Moment bounds for a linear bridge between formally t₂g³ and t₂g⁵ ions

The cluster has eight orbitals and 12 electrons, with model parameters in eV:
- ion A: orbitals xz, yz and xy at ε = −6.8, with xz raised by 0.3; U = 5, J = 0.8
- ligand L: orbitals x and y at ε = −6; U = 3, J = 0.6
- ion B: orbitals xz, yz and xy at ε = −12, with xy raised by 0.3; U = 5, J = 0.8
Each atom has Σ εᵢnᵢ + U Σ nᵢ↑nᵢ↓, plus Kanamori's (U − 5J/2)nᵢnⱼ − 2J Sᵢ·Sⱼ + J(c†ᵢ↑c†ᵢ↓cⱼ↓cⱼ↑ + h.c.) for each pair of its orbitals. The hopping −t Σσ (c†ᵢσ cⱼσ + h.c.) has t = 0.7 for A(xz)–L(x), A(yz)–L(y), B(xz)–L(x) and B(yz)–L(y).

E(S) is this finite model's lowest energy with total spin S, measured from −50 eV, the rounded minimum without hopping. Do high-degree operators on single atoms or bilinears between atoms give the better lower bound?

Bounds are rounded outwards (lower ones down, upper ones up). Gaps and percentages come from the printed numbers, and those marked ≤ are rounded up.

Writing n(s) for n electrons with spin s, the interacting atoms have these lowest energies at and near their fillings:
- A: 2(0) at −9.4; 2(1) at −11; 3(1/2) at −9.954; 3(3/2) at −12.3; 4(0) at −5.830; 4(1) at −7.3
- L: 2(0) at −9.6; 2(1) at −10.8; 3(1/2) at −12; 4(0) at −12
- B: 4(0) at −26.630; 4(1) at −28.1; 5(1/2) at −25.7; 6(0) at −20.4

Without hopping, a lowest state has 3(3/2) on A, 4(0) on L and 5(1/2) on B, at −12.3 − 12 − 25.7. With it, numerical eigenvectors give E(0) ≤ 1.9293, E(1) ≤ −0.19080 and E(2) ≤ −0.19228. For certified lower bounds we minimize ⟨H⟩ over symmetric moments that make ⟨X†Y⟩ positive semidefinite for X and Y in one list for the whole cluster, in a state annihilated by Σnᵢ − 12, by the total Sᶻ − S and S⁺, and by operators that lead to an impossible sector. The list always has 1, c, c† and the bilinears within each atom.

One route adds the bilinears between atoms, which gives the D, Q and G conditions. The other makes each interacting atom's density matrix positive, and adds the spin-½ parts of its cubic operators c†cc, with adjoints, in which just one orbital, a hopping one, appears an odd number of times. For example, with A's orbitals numbered in order, the commutator of c₁↑ with that atom's energy is −6.5c₁↑ + 5n₁↓c₁↑ + 2.6n₂↑c₁↑ + 3.4n₂↓c₁↑ − 0.8S⁻₂c₁↓ + 0.8c†₁↓c₂↓c₂↑ + 2.6n₃↑c₁↑ + 3.4n₃↓c₁↑ − 0.8S⁻₃c₁↓ + 0.8c†₁↓c₃↓c₃↑. Sets that were too large or didn't converge for S = 1 are left out.

constraints | moments for each S | seconds | E(1) ≥ | E(2) ≥ | gap/|E(1)|
atomic density matrices | 383, 383 | 1.5 | −0.2791 | −0.1934 | 46%
those + cubic | 947, 947 | 6.5 | −0.1954 | −0.19234 | 2.4%
DQG | 678, 678 | 2.1 | −0.19095 | −0.19229 | 0.079%
DQG + atomic density matrices | 803, 803 | 6.8 | −0.19094 | −0.19229 | 0.073%

For the triplet, which hopping takes down to −0.191 eV, DQG ends within 0.15 meV, while the atomic route leaves 4.6 meV. The trial states put the triplet 1.48 meV above the quintet, and the table proves at least 1.34 meV. These are some uncertified optimal moments for S = 1, each rounded on its own, where a hop is Σσ (c†c + h.c.).

mean of | first row | with cubic | DQG | last row | trial state, symmetrized
electrons in A(xz) | 1.000 | 1.016 | 1.018 | 1.018 | 1.018
electrons in A(yz) | 1.000 | 1.020 | 1.020 | 1.020 | 1.020
electrons in A(xy) | 1.073 | 1.002 | 1.000 | 1.000 | 1.000
electrons in L(x) | 1.964 | 1.982 | 1.983 | 1.983 | 1.983
electrons in L(y) | 1.964 | 1.980 | 1.981 | 1.981 | 1.981
electrons in B(xz) | 1.873 | 1.998 | 1.999 | 1.999 | 1.999
electrons in B(yz) | 1.873 | 1.998 | 1.999 | 1.999 | 1.999
electrons in B(xy) | 1.255 | 1.004 | 1.000 | 1.000 | 1.000
spin squared on A | 3.623 | 3.682 | 3.684 | 3.684 | 3.684
spin squared on B | 0.750 | 0.751 | 0.751 | 0.751 | 0.750
hop A(xz)–L(x) | 0.380 | 0.268 | 0.259 | 0.259 | 0.258
hop A(yz)–L(y) | 0.380 | 0.282 | 0.274 | 0.274 | 0.274
hop L(x)–B(xz) | 0.134 | 0.010 | 0.006 | 0.006 | 0.006
hop L(y)–B(yz) | 0.134 | 0.012 | 0.008 | 0.008 | 0.007
spin product of A and B | −1.206 | −1.232 | −1.234 | −1.234 | −1.234

Scaling every hopping changes the comparison as follows.

S | factor | E(S) ≤ | with cubic | gap | DQG | gap
1 | 0.25 | −0.011905 | −0.011973 | 0.57% | −0.011907 | ≤0.02%
1 | 0.5 | −0.047643 | −0.04807 | 0.90% | −0.047651 | ≤0.02%
1 | 2 | −0.8551 | −1.058 | 24% | −0.8743 | 2.2%
1 | 4 | −4.2693 | −4.955 | 16% | −4.3138 | 1.0%
2 | 0.25 | −0.011911 | −0.011912 | ≤0.01% | −0.011912 | ≤0.01%
2 | 0.5 | −0.047742 | −0.047745 | ≤0.01% | −0.047744 | ≤0.01%
2 | 2 | −0.77838 | −0.8346 | 7.2% | −0.77843 | ≤0.01%
2 | 4 | −3.40225 | −3.561 | 4.7% | −3.40230 | ≤0.01%